An acceptor in a spherical valence band without spin–orbit coupling

The Luttinger parameters are γ₁ = 1 and γ₂ = γ₃ = 0.2. With spin-1 matrices J, in effective atomic units, H = 0.9p² − 0.6(p·J)² − 1/r. Enclose E, the lowest level with total angular momentum F = 3 and even parity, in the 3D continuum.

Bounds are rounded outwards (lower ones down, upper ones up), and each ε up to which W ≥ 0 is proved is rounded down. Gaps and percentages come from the printed numbers.

The bands' inverse masses are 0.6 and 1.8. The kinetic energy is ½p·Gp for a 9×9 matrix G, whose symmetric choice has eigenvalues 0 (×3), 1.2 (×5) and 3. The momenta commute, so 0.6iε_abc J_c can be added to G_ab for free, which makes them 0.6 (×8) and 4.2.

The kinetic energy is at least 0.3p², and the sector's lowest Coulomb level has n = 3, so E ≥ −1/(2·0.6·3²) ≥ −0.09260. From above, the trial function r² e^(−λr) with nℓ = 3d has ⟨H⟩ = (39/70)λ² − (1/3)λ, and λ = 0.3 gives E ≤ −0.04985.

To prove E ≥ ε, show that H − ε has no negative eigenvalue. For a share t of the kinetic energy, write H − ε = [t(p² + λ²)/2 − 1/r] + W. The bracket is diagonal in the Sturmians, which are Coulomb functions with the common exponent λ and ⟨1/r⟩ = 1. Its entries are tλn − 1, with n = radial nodes + ℓ + 1, so only the first few are negative. W is a sum of squares ‖Xψ‖². Projecting each Xψ on a few Sturmians can only lower it, and leaves a finite matrix (Bazley–Fox).

Take t = 0.59, λ = 0.5 and ε = −0.07376, so that W = ½p·(G − 0.59)p + 0.00001. Drop the last term, which is positive. Let c₁ to c₈ be ψ's coefficients on (nℓ) = 3d, 4d, 5d, 5g, 6d, 6g, 7d, 7g. The bracket is nonnegative on all others, and on these it gives
  −0.115c₁² + 0.18c₂² + 0.475c₃² + 0.475c₄² + 0.77c₅² + 0.77c₆² + 1.065c₇² + 1.065c₈².
Projected on n ≤ 6, the term in p·(G − t)p adds
  0.3900(c₁ + 0.3844c₂ − 0.06369c₃ + 1.454c₄ − 0.1248c₅ + 0.5517c₆ − 0.06240c₇ + 0.2156c₈)²
  + 0.4320(c₂ + 0.4020c₃ − 0.07589c₄ − 0.3247c₅ + 1.435c₆ − 0.1623c₇ + 0.5610c₈)²
  + 0.3943(c₃ − 0.1888c₄ + 0.006653c₅ − 0.001946c₆ − 0.4038c₇ + 1.395c₈)²
  + 0.02827(c₄ + 0.2450c₆ − 0.03036c₈)²
  + 0.006408(c₅ − 0.2925c₆ + (2/3)c₇ − 0.6859c₈)²
  + 0.02459(c₆ + (√22/11)c₈)²
  + 0.002500(c₇)²
  + 0.01971(c₈)².
The sum has the diagonal 0.275, 0.670, 0.941, 1.34, 0.828, 1.81, 1.15, 2.01. Eliminating c₈ down to c₁ gives the pivots 2.01, 1.11, 1.72, 0.798, 1.30, 0.706, 0.375, 0.026. With no negative pivots, E ≥ −0.07376.

Now every square is projected on n ≤ N + 1. The upper bound is Rayleigh–Ritz's on n ≤ N, with its own λ, and both are checked in interval arithmetic.
N | functions | λ | t | lower | upper | gap/binding | seconds, given λ
3 | 1 | 0.5 | 0.573 | −0.0717 | −0.049 | 0.32 | 0.2
4 | 2 | 0.45 | 0.598 | −0.0713 | −0.049 | 0.32 | 0.1
5 | 4 | 0.5 | 0.56 | −0.07070 | −0.07032 | 0.0054 | 0.1
7 | 8 | 0.6 | 0.39 | −0.070578 | −0.070533 | 6.4e-4 | 0.1
9 | 12 | 0.6 | 0.39 | −0.0705634 | −0.0705576 | 8.2e-5 | 0.2
12 | 18 | 0.8 | 0.22 | −0.07055995 | −0.07055905 | 1.3e-5 | 0.2
16 | 26 | 0.8 | 0.22 | −0.070559308 | −0.070559255 | 7.5e-7 | 0.2
The binding energy obeys 0.070559255 ≤ −E ≤ 0.070559308, and relative gaps use its lower end. The earlier lower bounds fall short of the best upper one by 31% (heaviest mass) and 4.5% (the worked projection).

At N = 12 and λ = 0.8, a small t leaves more Sturmians with tλn < 1, and a large t makes W ≥ 0 fail sooner:
t | 1/(tλ) | W ≥ 0 is proved up to ε = | lower
0.02 | 62.5 | −0.00640 | none found
0.06 | 20.8 | −0.01920 | none found
0.1 | 12.5 | −0.03200 | −0.0705604
0.22 | 5.68 | −0.07040 | −0.07055995
0.4 | 3.13 | −0.12800 | −0.1281

The best Ritz function's moments (uncertified), with the first trial's in brackets, are ⟨1/r⟩ ≈ 0.141 (0.100), ⟨r⟩ ≈ 8.42 (11.7) and ⟨p²⟩ ≈ 0.216 (0.0900). The weights of ℓ = 2 and 4 are 0.7961 and 0.2039.

Other levels, bounded the same way:
sector | level | lower | upper | level − E ≥ | ≤
F = 1, even | 1 | −0.634150 | −0.634135 | −0.563591 | −0.563575
F = 2, odd | 1 | −0.156005 | −0.155994 | −0.085446 | −0.085434

Varying a factor on γ₂ and γ₃:
factor | binding at least | at most
0.3 | 0.055795 | 0.055796
0.6 | 0.059641 | 0.059642
0.9 | 0.067093 | 0.067094
1 | 0.070559 | 0.070560